Ising model on the half-garnet lattice, with J₁, J₃ and J₄

The infinite half-garnet lattice has sites (3,0,−2), (2,1,0), (−2,3,0), (0,2,1), (1,0,2), (0,−2,3), repeated with periods (4,4,4), (4,−4,4) and (−4,4,4), with metric R² = x² + y² + z². Each site has a spin σ = ±1, and H = Σ J σᵢσⱼ, counting each pair once, with couplings labelled by symmetry class.

class | R² | example | pairs per site
1 | 6 | (2,1,0) to (0,2,1) | 2
3 | 22 | (−2,3,0) to (1,0,2) | 2
4 | 38 | (6,3,0) to (1,0,2) | 4

Bound the ground-state energy per site, E₀, for (J₁, J₃, J₄) = (−3, 2, 1), (3, 2, 1) and (10, −3, −1).

With spatial averages C = ⟨σᵢσⱼ⟩, the energy per site is E = 2J₁C₁ + 2J₃C₃ + 4J₄C₄. An inequality that holds in every state of a small cluster can be averaged over all the cluster's symmetry images. That makes it a linear constraint on these moments in any configuration, periodic or not. Below, a, b, c, … are the values on a cluster's sites, in order, and brackets give the classes of their pairs. Each step adds a constraint that the last optimum violates, and minimizes E again. The steps were picked from a wider search, with the final certificate known.

For (−3, 2, 1), E = −6C₁ + 4C₃ + 4C₄. Term by term, E ≥ −14 at the moments (C₁, C₃, C₄) = (1, −1, −1).
On the triangle a (3,0,−2), b (2,1,0), c (0,2,1) [ab, bc in class 1; ac in 3], ⟨(a−b+c)²⟩ = 3 − 4C₁ + 2C₃ ≥ 1, as the sum is odd, so L₁ = 1 − 2C₁ + C₃ ≥ 0. It was −2 at the last optimum; now linear programming gives E ≥ −8 at (0, −1, −1).
On the equilateral triangle a (3,0,−2), b (−2,3,0), c (0,−2,3) [all pairs in class 4], (a+b+c)² ≥ 1 gives L₂ = 1 + 3C₄ ≥ 0. It was −2; now E ≥ −16/3 at (0, −1, −1/3).
On (3,0,−2), (−2,3,0), (0,2,1) [bc in 1; ac in 3; ab in 4], (a+b+c)² ≥ 1 gives L₃ = 1 + C₁ + C₃ + C₄ ≥ 0. It was −1/3; now E ≥ −46/9 at (1/9, −7/9, −1/3).
The certificate is E + 46/9 = (10/3)L₁ + (10/9)L₂ + (2/3)L₃, in which no term is negative. From above, a search of periodic cells suggests σ = +1 only where z ≡ 0, 1, 5 mod 6 (18-site cell). Per cell 16 of 36, 32 of 36 and 48 of 72 pairs are antiparallel, which matches the optimum, so E₀ = −46/9.
Relative to the ordering energy (a uniformly random configuration’s energy minus this one’s), 46/9, the gap went 174%, 57%, 4.3%, 0, and dropping one constraint reopens it to 122% (L₁), 43% (L₂) or 4.3% (L₃). For general couplings the multipliers are (2J₃ − 2J₁)/3 on L₁, (12J₄ − 2J₁ − 4J₃)/9 on L₂ and (2J₁ + 4J₃)/3 on L₃. Varying J₃ alone, the proof holds for 3/2 ≤ J₃ ≤ 9/2. Below 3/2 the structure is beaten by σ = −1 only at (3,0,−2), (−3,4,−2), (−4,2,−1), (4,2,−1), (−6,1,0), (2,1,0), (−2,3,0), (0,2,1), (1,0,2), (2,−1,4), (4,−2,5), (3,0,6), with periods (0,8,0), (8,0,8), (8,0,−8) (24-site cell), with moments (1/2, 0, −1/3).

For (3, 2, 1), E = 6C₁ + 4C₃ + 4C₄. With L₁ to L₃, E ≥ −6 at (−1, −1, 1).
On (2,1,0), (0,2,1), (1,0,2) [all pairs in class 1], (a+b+c)² ≥ 1 gives L₄ = 1 + 3C₁ ≥ 0. It was −2; now E ≥ −14/3 at (−1/3, −1, 1/3).
The certificate is E + 14/3 = 4L₃ + (2/3)L₄. Take σ = −1 only where z ≡ 0, 3 mod 4 (6-site cell). Per cell 8 of 12, 8 of 12 and 16 of 24 pairs are antiparallel, and the moments are (−1/3, −1/3, −1/3), so E₀ = −14/3.
Relative to the ordering energy, 14/3, the gap went 29%, 0, and dropping one constraint reopens it to 57% (L₃) or 29% (L₄). In this structure (0,2,1) and (0,6,3) and their periodic copies can each change at no cost, and no two share a term, so the residual entropy is at least (1/3) ln 2 per site.

For (10, −3, −1), E = 20C₁ − 6C₃ − 4C₄. With L₁ to L₄, E ≥ −50/3 at (−1/3, 1, 1).
On the sites of L₃, (b+c−a)² ≥ 1 gives L₅ = 1 + C₁ − C₃ − C₄ ≥ 0. It was −4/3; now E ≥ −34/3 at (−1/3, 1, −1/3).
On a (6,−3,4), b (3,0,6), c (0,−2,3), d (2,1,0), e (5,4,−2), f (8,2,1) [ab, bc, cd, de, ef in 3; fa in 4], one of a = b, b = c, c = d, d = e, e = f, f ≠ a must fail. Their failure rates obey 5(1 − C₃)/2 + (1 + C₄)/2 ≥ 1, or L₆ = 4 − 5C₃ + C₄ ≥ 0. It was −4/3; now E ≥ −98/9 at (−1/3, 7/9, −1/9).
On (4,2,−1), (−2,3,0), (1,0,2) [ac, bc in 3; ab in a further class 4′, with R² = 38], (a+b−c)² ≥ 1 gives 1 − 2C₃ + C₄′ ≥ 0. On (−5,0,−2), (−2,3,0), (1,0,2) [ab, bc in 3; ac in a further class 6, with R² = 52], (a−b+c)² ≥ 1 gives 1 − 2C₃ + C₆ ≥ 0. On a (−5,0,−2), b (−2,−5,0), c (−6,1,0), d (0,2,1), e (1,0,2) [ac, de in 1; ab, ad, be in 4; cd in 4′; ae, bc in 6; bd, ce in a further class 7, with R² = 54], ⟨(b+d+e−a−c)²⟩ = 5 + 4C₁ − 2C₄ − 2C₄′ − 4C₆ ≥ 1, so 2 + 2C₁ − C₄ − C₄′ − 2C₆ ≥ 0. Adding these three with weights 1, 2 and 1 cancels C₄′ and C₆ and leaves L₇ = 5 + 2C₁ − 6C₃ − C₄ ≥ 0. It was −2/9; now E ≥ −54/5 at (−1/3, 11/15, −1/15).
The certificate is E + 54/5 = (26/5)L₄ + (18/5)L₅ + (2/5)L₇. Take σ = +1 only at (0,−2,−5), (3,0,−2), (−3,4,−2), (−6,1,0), (6,3,0), (0,2,1), (2,−1,4), (−2,5,4), with periods (0,8,0), (8,0,8), (8,0,−8) (24-site cell). Per cell 32 of 48, 8 of 48 and 48 of 96 pairs are antiparallel, and the moments are (−1/3, 2/3, 0), so −54/5 ≤ E₀ ≤ −32/3. The gap, (2/5)·(1/3) = 2/15, comes from L₇ = 1/3. The search did not close it.
Relative to the ordering energy, 32/3, the gap went 56%, 6.3%, 2.1%, 1.3%, and dropping one constraint widens it to 94% (L₄), 31% (L₅) or 2.1% (L₇). The simpler choice of σ = −1 only where 2x + y + 2z ≡ 0, 1, 6 mod 8 (12-site cell) has moments (−1/3, 1/3, 1/3), so the certificate's nonzero term is L₇ = 2, and it lies (2/5)·2 = 4/5 above the lower bound.

The searches whose results were kept took 0.5 s.